Temple's inequality by Wick ordering in two dimensions

(a) A particle in two dimensions has H = −∇² + V with V = x⁴/10 + x²y²/5 + y⁴/4 + x² + 4y² (ħ²/2m = 1). E₀ is its lowest energy. Enclose E₀ from the mean and variance of H in a Gaussian.
(b) As in (a), with V = x⁴/10 + x²y²/2 + y⁴/4 + x² + 4y².
(c) As in (a), with V = x⁴/10 + 2x²y² + y⁴/4 + x² + 4y².

Bounds are rounded outwards (lower ones down, upper ones up), and energy variances are rounded up. Gaps and percentages come from the rounded numbers as printed.

(a) The ground state is unchanged by every reversal of coordinates that keeps V; let E₁ be the next such level. With V₀ = 16x²/9 + 4y²,
  V − V₀ = (1/10)(x² + y² − 35/9)² + (3/20)(y² − 20/27)² + y² − 775/486
V₀'s first such excited state is the one that grows as x² times its Gaussian, at 4/3 + 2 + 8/3 + 8/3 = 26/3, so E₁ ≥ 26/3 − 775/486 > 7 = ρ. If E₁ ≥ ρ, then (H − E₀)(H − ρ) ≥ 0, so a state of mean energy η < ρ and variance σ² gives Temple's bounds η − σ²/(ρ − η) ≤ E₀ ≤ η.

If a Gaussian φ² gives x the variance α, the Wick powers :x²: = x² − α, :x³: = x³ − 3αx and :x⁴: = x⁴ − 6αx² + 3α² are orthogonal, with ⟨(:xⁿ:)²⟩ = n!αⁿ. Mixed powers are their products. In them, the constant term of Hφ/φ is η and the rest gives σ².

Take φ = e^(−7x²/12 − 21y²/20), with variances (3/7, 5/21). Then
  Hφ/φ = x⁴/10 + x²y²/5 + y⁴/4 − 13x²/36 − 41y²/100 + 49/15
    = (1/10):x⁴: + (1/5):x²y²: + (1/4):y⁴: − (71/1260):x²: + (23/700):y²: + 9209/2940
  σ² = (1/10)²(1944/2401) + (1/5)²(100/2401) + (1/4)²(5000/64827) + (71/1260)²(18/49) + (23/700)²(50/441) ≤ 0.0159
with 51% of that from :x⁴:. So η = 9209/2940 and E₀ ≥ 9209/2940 − 0.0159/(7 − 9209/2940) > 3.1282.

So 3.1282 ≤ E₀ ≤ 3.1324, a gap of 0.13% of the zero-point energy. Numerically (uncertified) E₀ ≈ 3.13083. On the same scale the lower bound misses it by 0.084%, and the upper by 0.050%.

(b) With V₀ = 16x²/9 + 4y²,
  V − V₀ = (1/10)(x² − 35/9)² + y⁴/4 + x²y²/2 − 245/162
V₀'s first such excited state is the one that grows as x² times its Gaussian, at 4/3 + 2 + 8/3 + 8/3 = 26/3, so E₁ ≥ 26/3 − 245/162 > 71/10 = ρ.

Take φ = e^(−3x²/5 − 21y²/20), with variances (5/12, 5/21). Then
  Hφ/φ = x⁴/10 + x²y²/2 + y⁴/4 − 11x²/25 − 41y²/100 + 33/10
    = (1/10):x⁴: + (1/2):x²y²: + (1/4):y⁴: − (149/2100):x²: + (653/4200):y²: + 223199/70560
  σ² = (1/10)²(625/864) + (1/2)²(625/15876) + (1/4)²(5000/64827) + (149/2100)²(25/72) + (653/4200)²(50/441) ≤ 0.0264
with 37% of that from :x²y²:. So η = 223199/70560 and E₀ ≥ 223199/70560 − 0.0264/(71/10 − 223199/70560) > 3.1565.

So 3.1565 ≤ E₀ ≤ 3.1633, a gap of 0.22% of the zero-point energy. Numerically (uncertified) E₀ ≈ 3.16091. On the same scale the lower bound misses it by 0.14%, and the upper by 0.076%.

(c) With V₀ = 25x²/16 + 4y²,
  V − V₀ = (1/10)(x² − 45/16)² + y⁴/4 + 2x²y² − 405/512
V₀'s first such excited state is the one that grows as x² times its Gaussian, at 5/4 + 2 + 5/2 + 5/2 = 33/4, so E₁ ≥ 33/4 − 405/512 > 37/5 = ρ.

Take φ = e^(−3x²/4 − 5y²/4), with variances (1/3, 1/5). Then
  Hφ/φ = x⁴/10 + 2x²y² + y⁴/4 − 5x²/4 − 9y²/4 + 4
    = (1/10):x⁴: + 2:x²y²: + (1/4):y⁴: − (13/20):x²: − (77/60):y²: + 333/100
  σ² = (1/10)²(8/27) + 2²(4/225) + (1/4)²(24/625) + (13/20)²(2/9) + (77/60)²(2/25) ≤ 0.303
with 43% of that from :y²:. So η = 333/100 and E₀ ≥ 333/100 − 0.303/(37/5 − 333/100) > 3.255.

Take φ = e^(−2x²/3 − 9y²/8), with variances (3/8, 2/9). Then
  Hφ/φ = x⁴/10 + 2x²y² + y⁴/4 − 7x²/9 − 17y²/16 + 43/12
    = (1/10):x⁴: + 2:x²y²: + (1/4):y⁴: − (13/120):x²: + (1/48):y²: + 57049/17280
  σ² = (1/10)²(243/512) + 2²(1/36) + (1/4)²(128/2187) + (13/120)²(9/32) + (1/48)²(8/81) ≤ 0.123
with 90% of that from :x²y²:. So η = 57049/17280 and E₀ ≥ 57049/17280 − 0.123/(37/5 − 57049/17280) > 3.271.

So 3.271 ≤ E₀ ≤ 3.302, a gap of 0.94% of the zero-point energy. Numerically (uncertified) E₀ ≈ 3.2933. On the same scale the lower bounds 3.255 and 3.271 miss it by 1.2% and 0.68%, and the upper bounds 3.330 and 3.302 by 1.1% and 0.26%.